Positive operators on three qubits: is AB + BA ≥ 0?

X, Y, Z are Pauli matrices, and a string is a product of them. Show that A and B are nonnegative, and decide whether AB + BA ≥ 0, as it would be for numbers.
  (a) A = 5 − 3X₁X₂ − 3Z₁X₃; B = 6 + 3X₁X₂ − X₂X₃ − X₂Z₃
  (b) A = 4 + 2X₁X₂ − 3Z₁X₃; B = 3 − X₁X₂ − X₂X₃ − X₂Z₃
  (c) A = 3 + X₁X₂ − 2Z₁X₃; B = 6 + 4X₁X₂ − X₂X₃ + X₂Z₃
  (d) A = 6 − 4X₁X₂ − 4Z₁X₃; B = 6 − X₁X₂ − 2X₂X₃ − 4X₂Z₃

Bounds are rounded outwards (lower ones down, upper ones up).

(a) A sum Σ aP of mutually anticommuting strings squares to Σ a², so it is at least −√(Σ a²). Splitting the terms into such groups,
  −3X₁X₂ − 3Z₁X₃ ≥ −√(9 + 9) = −3√2
and A ≥ 5 − 3√2 ≥ 0.75. Likewise
  −X₂X₃ − X₂Z₃ ≥ −√(1 + 1) = −√2
  3X₁X₂ ≥ −3
and B ≥ 3 − √2 ≥ 1.58. If A and B commuted, that would settle it. But AB − BA = −18iY₁X₂X₃ − 6iZ₁X₂Y₃.

Anticommuting pairs drop out of the symmetric product: AB + BA = 42 + 6X₁X₃ + 6X₁Z₃ − 6X₁X₂ + 6Z₁X₂ − 36Z₁X₃ − 10X₂X₃ − 10X₂Z₃. The question is whether M = AB + BA = 42 + 2H is nonnegative, where H = 3X₁X₃ + 3X₁Z₃ − 3X₁X₂ + 3Z₁X₂ − 18Z₁X₃ − 5X₂X₃ − 5X₂Z₃.

Take the state (unnormalized, with Z = 1 on ↑):
  4|↑↑↑⟩ + 3|↑↑↓⟩ + 6|↑↓↑⟩ + 6|↑↓↓⟩ − |↓↑↑⟩ − 5|↓↓↑⟩ + 4|↓↓↓⟩ on sites 1, 2 and 3, with ⟨X₁X₂⟩ = −28/139, ⟨X₁X₃⟩ = −18/139, ⟨X₁Z₃⟩ = −116/139, ⟨Z₁X₂⟩ = 74/139, ⟨Z₁X₃⟩ = 136/139, ⟨X₂X₃⟩ = 76/139, ⟨X₂Z₃⟩ = 22/139
This gives ⟨H⟩ = 3·(−18/139) + 3·(−116/139) − 3·(−28/139) + 3·(74/139) − 18·(136/139) − 5·(76/139) − 5·(22/139) = −3034/139 ≤ −21.8273. Then ⟨M⟩ = 42 + 2·(−3034/139) = −230/139 ≤ −1.6546, so the inequality is false. M's least eigenvalue (uncertified) is about −1.698.

(b) Grouping the terms,
  2X₁X₂ − 3Z₁X₃ ≥ −√(4 + 9) = −√13
and A ≥ 4 − √13 ≥ 0.39. Likewise
  −X₂X₃ − X₂Z₃ ≥ −√(1 + 1) = −√2
  −X₁X₂ ≥ −1
and B ≥ 2 − √2 ≥ 0.58. But AB − BA = 6iY₁X₂X₃ − 6iZ₁X₂Y₃.

Now AB + BA = 20 − 4X₁X₃ − 4X₁Z₃ + 4X₁X₂ + 6Z₁X₂ − 18Z₁X₃ − 8X₂X₃ − 8X₂Z₃. The question is whether M = AB + BA = 20 + 2H is nonnegative, where H = −2X₁X₃ − 2X₁Z₃ + 2X₁X₂ + 3Z₁X₂ − 9Z₁X₃ − 4X₂X₃ − 4X₂Z₃.

Take the state:
  5|↑↑↑⟩ + 5|↑↑↓⟩ + 4|↑↓↑⟩ + 3|↑↓↓⟩ + 5|↓↑↑⟩ − 3|↓↑↓⟩ + 3|↓↓↑⟩ − |↓↓↓⟩ on sites 1, 2 and 3, with ⟨X₁X₂⟩ = ⟨X₂X₃⟩ = 6/17, ⟨X₁X₃⟩ = 30/119, ⟨X₁Z₃⟩ = ⟨Z₁X₃⟩ = 110/119, ⟨Z₁X₂⟩ = ⟨X₂Z₃⟩ = 2/7
This gives ⟨H⟩ = −2·(30/119) − 2·(110/119) + 2·(6/17) + 3·(2/7) − 9·(110/119) − 4·(6/17) − 4·(2/7) = −1388/119 ≤ −11.6638. Then ⟨M⟩ = 20 + 2·(−1388/119) = −396/119 ≤ −3.3277, so the inequality is false. M's least eigenvalue is about −3.341.

(c) Grouping the terms,
  X₁X₂ − 2Z₁X₃ ≥ −√(1 + 4) = −√5
and A ≥ 3 − √5 ≥ 0.76. Likewise
  −X₂X₃ + X₂Z₃ ≥ −√(1 + 1) = −√2
  4X₁X₂ ≥ −4
and B ≥ 2 − √2 ≥ 0.58. But AB − BA = −16iY₁X₂X₃ + 4iZ₁X₂Y₃.

Now AB + BA = 44 − 2X₁X₃ + 2X₁Z₃ + 36X₁X₂ + 4Z₁X₂ − 24Z₁X₃ − 6X₂X₃ + 6X₂Z₃. The question is whether M = AB + BA = 44 + 2H is nonnegative, where H = −X₁X₃ + X₁Z₃ + 18X₁X₂ + 2Z₁X₂ − 12Z₁X₃ − 3X₂X₃ + 3X₂Z₃.

Take the state:
  5|↑↑↑⟩ + 5|↑↑↓⟩ + 5|↑↓↓⟩ + 3|↓↑↑⟩ − 6|↓↑↓⟩ − 3|↓↓↑⟩ − 3|↓↓↓⟩ on sites 1, 2 and 3, with ⟨X₁X₂⟩ = −20/23, ⟨X₁X₃⟩ = −10/23, ⟨X₁Z₃⟩ = 20/23, ⟨Z₁X₂⟩ = 16/69, ⟨Z₁X₃⟩ = ⟨X₂X₃⟩ = 34/69, ⟨X₂Z₃⟩ = −52/69
This gives ⟨H⟩ = 10/23 + 20/23 + 18·(−20/23) + 2·(16/69) − 12·(34/69) − 3·(34/69) + 3·(−52/69) = −1624/69 ≤ −23.5362. Then ⟨M⟩ = 44 + 2·(−1624/69) = −212/69 ≤ −3.0724, so the inequality is false. M's least eigenvalue is about −3.111.

(d) Grouping the terms,
  −4X₁X₂ − 4Z₁X₃ ≥ −√(16 + 16) = −4√2
and A ≥ 6 − 4√2 ≥ 0.34. Likewise
  −2X₂X₃ − 4X₂Z₃ ≥ −√(4 + 16) = −2√5
  −X₁X₂ ≥ −1
and B ≥ 5 − 2√5 ≥ 0.52. But AB − BA = 8iY₁X₂X₃ − 32iZ₁X₂Y₃.

Now AB + BA = 80 + 16X₁X₃ + 32X₁Z₃ − 60X₁X₂ + 16Z₁X₂ − 48Z₁X₃ − 24X₂X₃ − 48X₂Z₃. The question is whether M = AB + BA = 80 + 4H is nonnegative, where H = 4X₁X₃ + 8X₁Z₃ − 15X₁X₂ + 4Z₁X₂ − 12Z₁X₃ − 6X₂X₃ − 12X₂Z₃.

Take the state:
  4|↑↑↑⟩ + 2|↑↑↓⟩ + 3|↑↓↑⟩ − |↑↓↓⟩ + 5|↓↑↑⟩ − 2|↓↑↓⟩ + 5|↓↓↑⟩ on sites 1, 2 and 3, with ⟨X₁X₂⟩ = 37/42, ⟨X₁X₃⟩ = −1/14, ⟨X₁Z₃⟩ = ⟨X₂Z₃⟩ = 13/14, ⟨Z₁X₂⟩ = −5/14, ⟨Z₁X₃⟩ = 5/14, ⟨X₂X₃⟩ = −4/21
This gives ⟨H⟩ = 4·(−1/14) + 8·(13/14) − 15·(37/42) + 4·(−5/14) − 12·(5/14) − 6·(−4/21) − 12·(13/14) = −305/14 ≤ −21.7857. Then ⟨M⟩ = 80 + 4·(−305/14) = −50/7 ≤ −7.1428, so the inequality is false. M's least eigenvalue is about −7.222.